A donor in a parabolic wire

The confinement has ω_x = 0.4 and ω_y = 0.4. In effective atomic units and without spin, H = ½p² + 0.08x² + 0.08y² − 1/r. Enclose E, the lowest level with L_z = m = 0 and odd parity under z → −z, in the 3D continuum.

Bounds, including intermediate ones, are rounded outwards (lower ones down, upper ones up). Gaps and percentages come from the printed numbers.

Expanded, H = H₀ − 1/r with H₀ = ½p² + 0.08ρ², where ρ² = x² + y². Its transverse frequency is 0.4. Its spectrum in the sector starts at E₀ = 0.4.

Dropping the harmonic terms leaves the Coulomb level n = 2, so E ≥ −1/8. Giving 0.31p² to the attraction puts its level n = 2 at −0.125/0.62. Then H₀ − 0.31p² starts at 0.4·√0.38 ≥ 0.2465. Together, E ≥ 0.0448. From above, the trial function r e^(−λr) with nℓ = 2p has ⟨H⟩ = 0.5λ² − 0.5λ + 0.24/λ², and λ = 0.99 gives E ≤ 0.2400.

To prove E ≥ ε, show that H − ε has no negative eigenvalue. For a share t of the kinetic energy, write H − ε = [t(p² + λ²)/2 − 1/r] + W. The bracket is diagonal in the Sturmians, which are Coulomb functions with the common exponent λ and ⟨1/r⟩ = 1. Its entries are tλn − 1, with n = radial nodes + ℓ + 1, so only the first few are negative. If W ≥ 0, then W ≥ WP(PWP)⁻¹PW for any projector P (Aronszajn), and with P on a few Sturmians that leaves a finite matrix. For one function φ, with w = ⟨s, Wφ⟩ on each Sturmian s, the determinant changes sign, so that one negative eigenvalue is lifted, if ⟨φ, Wφ⟩ + Σw²/(tλn − 1) < 0. Sturmians left out of a table have w = 0.

Take t = 0.36, λ = 1.1 and ε = 0.101. Then H₀ − 0.18p² starts at 0.4·√0.64 ≥ 0.32000. That is at least ε + tλ²/2 = 0.3188, so W ≥ 0. For the single Sturmian φ with nℓ = 2p,
  Wφ = [1.408/r − 0.706 + 0.08ρ²]φ.
The table has each operator's element between s and φ at λ = 1. By scaling, w is their sum with the weights −0.706/1.1 ≈ −0.64182 and 0.08/1.1³ ≈ 0.060105, plus 1.408 for s = φ.
s (nℓ) | overlap | ρ² | w | tλn − 1 | w²/(tλn − 1)
2p | 2 | 6 | 0.4850 | −0.208 | −1.131
3p | −1 | −9 | 0.1009 | 0.188 | 0.05415
4p | 0 | 9√10/5 | 0.3421 | 0.584 | 0.2004
4f | 0 | −12√10/5 | −0.4562 | 0.584 | 0.3564
5p | 0 | −3√5/5 | −0.08064 | 0.98 | 0.006636
5f | 0 | 6√5/5 | 0.1613 | 0.98 | 0.02655
The last column and ⟨φ, Wφ⟩ = 0.4850 add up to −0.0019 < 0. That lifts the bracket's only negative entry, so E ≥ 0.101.

A mixture φ = Σ c·s does better, at t = 0.28, λ = 1.2 and ε = 0.129. Then H₀ − 0.14p² starts at 0.4·√0.72 ≥ 0.33941. That covers ε + tλ²/2 = 0.3306. With ⟨X⟩ for ⟨s, Xφ⟩ at λ = 1.2,
  w = ⟨s, Wφ⟩ = 0.864·n·c − 0.849⟨1⟩ + 0.08⟨ρ²⟩.
s (nℓ) | c | ⟨1⟩ | ⟨ρ²⟩ | w | tλn − 1 | w²/(tλn − 1)
2p | 15 | 28.3333 | 60.8385 | 6.7321 | −0.328 | −138.17
3p | −4 | −21.1823843 | −95.2500979 | −0.0041636 | 0.008 | 0.00217
4p | −1 | 1.9371 | 52.791 | −0.87732 | 0.344 | 2.2375
4f | 2 | 6.6667 | −44.986 | −2.3469 | 0.344 | 16.011
5p | 0 | 1.76777 | 7.55635 | −0.89633 | 0.68 | 1.1815
5f | 0 | −2.3570 | −14.251 | 0.86101 | 0.68 | 1.0902
6p | 0 | 0 | −18.695 | −1.4956 | 1.016 | 2.2016
6f | 0 | 0 | 33.120 | 2.6496 | 1.016 | 6.9098
6h | 0 | 0 | −39.128 | −3.1302 | 1.016 | 9.6439
7p | 0 | 0 | 5.2822 | 0.42258 | 1.352 | 0.132
7f | 0 | 0 | −10.3543 | −0.82834 | 1.352 | 0.508
7h | 0 | 0 | 11.2951 | 0.90361 | 1.352 | 0.604
Here Σ cw = 97.18 and the last column sums to −97.65. Their total is negative, so E ≥ 0.129.

Now P takes all Sturmians with n ≤ N. The upper bound is Rayleigh–Ritz's in the same shells, with its own λ, and both are checked in interval arithmetic.
N | functions | λ | t | lower | upper | gap/binding | seconds, given λ
2 | 1 | 1.1 | 0.36 | 0.101 | 0.240 | 0.56 | 0.008
3 | 2 | 0.9 | 0.45 | 0.114 | 0.218 | 0.42 | 0.008
4 | 4 | 1.2 | 0.28 | 0.132 | 0.168 | 0.14 | 0.008
6 | 9 | 1.5 | 0.19 | 0.1437 | 0.1552 | 0.046 | 0.008
8 | 16 | 1.5 | 0.187 | 0.1502 | 0.15263 | 0.0098 | 0.01
11 | 30 | 1.5 | 0.186 | 0.15139 | 0.15189 | 0.0020 | 0.02
15 | 56 | 1.5 | 0.185 | 0.151684 | 0.151719 | 1.4e-4 | 0.02
21 | 110 | 2 | 0.11 | 0.15170708 | 0.15170828 | 4.8e-6 | 0.02
29 | 210 | 2 | 0.11 | 0.151708066 | 0.151708078 | 4.8e-8 | 0.06
The binding energy obeys 0.248291922 ≤ E₀ − E ≤ 0.248291934, and relative gaps use its lower end. The earlier lower bounds fall short of the best upper one by 111% (free atom), 43% (shared kinetic energy), 20% (one-function projection) and 9.1% (mixture).

Keeping only the lowest angular momenta, at N = 15 and the same λ, with t searched afresh:
max ℓ | its weight in ψ at N = 29 (uncertified) | lower | upper
1 | 0.8734 | 0.105 | 0.212
3 | 0.1083 | 0.139 | 0.164
5 | 0.0153 | 0.1485 | 0.1545
7 | 0.0024 | 0.15084 | 0.15237
9 | 4.3e-4 | 0.15147 | 0.15187

The best Ritz function's moments (uncertified), with the first trial's in brackets, are ⟨1/r⟩ ≈ 0.393 (0.495), ⟨ρ²⟩ ≈ 2.18 (3.06) and ⟨z²⟩ ≈ 9.30 (4.59).

Other levels, bounded the same way:
sector | level | lower | upper | level − E ≥ | ≤
m = 0, even in z | 1 | −0.38232 | −0.38224 | −0.53403 | −0.53394
m = 1, even in z | 1 | 0.38139 | 0.38143 | 0.22968 | 0.22973
m = 1, odd in z | 1 | 0.60520 | 0.60521 | 0.45349 | 0.45351

Varying a factor on the confining frequencies:
factor | E₀ | binding at least | at most
0.3 | 0.12 | 0.19226 | 0.19227
0.7 | 0.28 | 0.23026 | 0.23027
1 | 0.4 | 0.24829 | 0.24830
1.4 | 0.56 | 0.26605 | 0.26607